A Landau-level droplet of nine bosons at L = 45 with Coulomb repulsion: bounds from smaller clusters

Nine bosons in the plane are restricted to one Landau level, with orbitals of angular momentum 0, 1, 2, … and total angular momentum L = 45, which leaves 25,331 states. A pair of relative angular momentum m (even) has the energy V_m = (2m − 1)!!/(2m)!!, which is 1/r in the lowest level, scaled. Bound the least interaction energy E.

Bounds are rounded outwards (lower ones down, upper ones up), the certificate's constant down, and the first term of each S(x) up. Gaps come from the printed numbers.

The energy is Σ V_m n_m, where n_m ≥ 0 is the mean number of pairs with that m, so conditions on the n_m bound it from below. The m of the 36 pairs sum to 9/2 times the part of L that isn't in the centre of mass, so Σ m n_m ≤ 9·45/2 = 202.5, a mean m ≤ 45/8. The optimum, on the convex hull of V_m, is n₄ = 6.75 and n₆ = 29.25, with V₄ = 35/128 and V₆ = 231/1024, so E ≥ 6.75·(35/128) + 29.25·(231/1024) → 8.44.

The guiding-centre structure factor at wave number √x is a mean square. Averaged over directions, that says S(x) = 4.5 exp(x/2) + Σ n_m L_m(x) ≥ 0, with Laguerre's L_m. With the first term rounded up, that optimum has S(0.6) ≈ 6.08 + 6.75·(−0.459) + 29.25·(−0.543) ≈ −12.9. Imposing it at 19 points up to x = 5 gives 10.18, at n₀ ≈ 0.185, n₂ ≈ 17.02, n₆ ≈ 4.78, n₈ ≈ 9.42 and n₁₄ ≈ 4.61 (rounded afterwards). The rounded certificate is V_m ≥ 0.57 − 0.0355 m + 0.0153 L_m(0.6) + 0.344 L_m(0.7) + 0.0705 L_m(2) for m = 0, 2, …, 44, so E ≥ 36·0.57 − 0.0355·202.5 − 0.0153·6.08 − 0.344·6.39 − 0.0705·12.24 ≥ 10.17. The unrounded certificate, which isn't printed, proves the stronger 10.18.

Clusters give another bound. Let e_k(M) be the least energy of k particles with angular momentum M. Any k of the nine have the same energy per pair as the whole, and a mean internal M ≤ 45(k − 1)/8, so the lower convex hull of e_k over all M ≤ 45 bounds that energy. Only M near the mean are listed, but the hull also takes in the others, bounded by diagonalization or by the hull for k − 1.
k = 3, mean M ≤ 45/4: for M = 7 to 16, e₃ ≥ 0.9897, 0.9259, 0.8102, 0.8102, 0.7854, 0.6984, 0.6984, 0.6811, 0.6234, 0.6234. The hull rests on M = 9 and 12, so E ≥ (36/3)·[(1/4)·0.8102 + (3/4)·0.6984] ≥ 8.71.
k = 4, mean M ≤ 135/8: for M = 12 to 21, e₄ ≥ 1.8092, 1.8092, 1.7522, 1.672, 1.569, 1.569, 1.5241, 1.4919, 1.3977, 1.3977. The hull rests on M = 16 and 20, so E ≥ (36/6)·[(25/32)·1.569 + (7/32)·1.3977] ≥ 9.18.
k = 5, mean M ≤ 45/2: for M = 18 to 27, e₅ ≥ 3.3452, 3.2743, 2.8069, 2.8069, 2.7548, 2.6842, 2.5985, 2.5203, 2.5203, 2.473. The hull rests on M = 20 and 25, so E ≥ (36/10)·[(1/2)·2.8069 + (1/2)·2.5203] ≥ 9.58.

From above, the best single configuration, in the orbitals 1³ 7⁶ (exponents are occupations), has n₀, n₂, …, n₁₄ ≈ 5.77, 11.07, 1.38, 9.16, 2.41, 1.38, 1.69, 3.14 and, from all its unrounded n_m, E ≤ 13.83. Diagonalization gives 2.49, 11.36, 5.66, 5.25, 3.58, 2.65, 2.02, 1.49 and E ≤ 11.41.
bound | largest matrix | E ≥ | gap/11.41 | time
pairs | 1 | 8.44 | 26% | –
pairs and S(x) | 1 | 10.18 | 11% | 20 ms
k = 3 | 30 | 8.71 | 24% | 8 ms
k = 4 | 206 | 9.18 | 20% | 40 ms
k = 5 | 1226 | 9.58 | 16% | 2 s

For L = 42 to 47, the best of these methods, rerun at each L, put E in [10.66, 11.83], [10.50, 11.82], [10.34, 11.44], [10.18, 11.41], [10.02, 11.35], [9.89, 11.22].